Quantum free energy of a well with a radial quartic term at T = 1/2

With ħ and Boltzmann's constant 1, H = (p_x² + p_y²)/2 + V on the whole plane, and V = 2y² + (1/2)(x² + y²)². Bound F = −T ln Z, where Z = tr e^(−H/T).

Bounds are rounded outwards (lower ones down, upper ones up), and the gaps between them come from the printed numbers, unless stated otherwise.

Expanded, V = (1/2)x⁴ + x²y² + (1/2)y⁴ + 2y².

Take a Gaussian state centred at 0 with covariances [1/3, 0; 0, 1/5] in position and [6/7, 0; 0, 9/7] in momentum. By Wick, ⟨x⁴⟩ = 1/3, ⟨x²y²⟩ = 1/15, ⟨y⁴⟩ = 3/25 and ⟨y²⟩ = 1/5, so ⟨H⟩ = 15/14 + 1/6 + 1/15 + 3/50 + 2/5 = 1853/1050. The covariances' product has eigenvalues (n + ½)² = 9/35, 2/7, and those Bose occupations give the entropy S = Σ[(n + 1)ln(n + 1) − n ln n] ≈ 0.19354. Any state has ⟨H⟩ − TS ≥ F (Gibbs–Bogoliubov), so F ≤ 1.6680.

Oscillator states |n,m⟩ of frequencies 3/2 and 5/2 have ⟨H⟩ = (1/3)n² + (4/15)nm + (3/25)m² + (73/60)n + (691/300)m + 127/75, whose lowest values are 1.693, 3.243, 4.117, 5.460, 5.933, 6.780. By Peierls's inequality their Boltzmann factors sum to at most Z, so all those with n, m ≤ 17 together give F ≤ 1.6672.

From below, V = (2/3)x² + (8/3)y² − 2/9 + P with P = (1/2)(x² + y² − 2/3)² ≥ 0. Dropping P lowers every level, and leaves a harmonic well with floor −2/9 and ω² = 4/3, 16/3. The floor plus Σ T ln(2 sinh(ω/2T)), about −0.2222 + 0.5250 + 1.1497, gives F ≥ 1.4525.

Golden–Thompson, tr e^(A+B) ≤ tr e^A e^B, puts F above its classical value: Z ≤ (T/2π) ∫e^(−V/T). The first factor is 0.07958, and interval arithmetic puts the integral at most 1.4517, so F ≥ 1.0791.

Jensen's inequality for paths about their centroid (Feynman–Hibbs) smears V with variance 1/(12T) = 1/6 into (1/2)x⁴ + x²y² + (1/2)y⁴ + (2/3)x² + (8/3)y² + 4/9. The same formula then bounds Z from below, with an integral of at least 0.3791, so F ≤ 1.7505.

Another split, picked for its gap in a larger basis, is V = 3x² + 5y² − 9/2 + P with P = (1/2)(x² + y² − 3)². Now keep P, and let Π project on the harmonic well's states of few quanta. The levels of ΠHΠ bound F from above. Replacing P by the smaller PΠ(ΠPΠ)⁻¹ΠP (Bazley–Fox) bounds it from below, and changes only finitely many harmonic levels, so the rest sum exactly. Gaps are relative to the estimated mean energy above V's minimum, Δ ≈ 1.78.
quanta | states | F ≥ | F ≤ | gap/Δ | time
1 | 3 | 1.501 | 1.826 | 18% | <0.01 s
2 | 6 | 1.645 | 1.664 | 1.1% | <0.01 s
4 | 15 | 1.65152 | 1.65214 | 0.035% | <0.01 s
6 | 28 | 1.65158 | 1.65169 | 0.0062% | 0.01 s
8 | 45 | 1.6515933 | 1.6515986 | 0.00030% | 0.01 s
12 | 91 | 1.6515940 | 1.6515942 | 1.1×10⁻⁵% | 0.04 s
With 15 states the first levels lie in [1.6816, 1.6822], [3.155, 3.158], [4.0926, 4.0935], [5.03, 5.05], [5.751, 5.757], [6.715, 6.718]. With the first split, 45 states would leave an unrounded gap of 0.026% of Δ.

These are the bounds on F over a range of temperatures, with each simple method's parameters chosen anew.
T | harmonic: F ≥ | classical: F ≥ | 91 states | Gaussian: F ≤ | Peierls: F ≤ | Hibbs: F ≤
1 | 1.063 | 0.990 | [1.355, 1.356] | 1.393 | 1.384 | 1.375
1/2 | 1.452 | 1.079 | [1.651, 1.652] | 1.668 | 1.668 | 1.751
1/4 | 1.507 | 0.834 | [1.681, 1.682] | 1.694 | 1.693 | 2.180
1/8 | 1.509 | 0.566 | [1.681, 1.682] | 1.694 | 1.694 | 3.877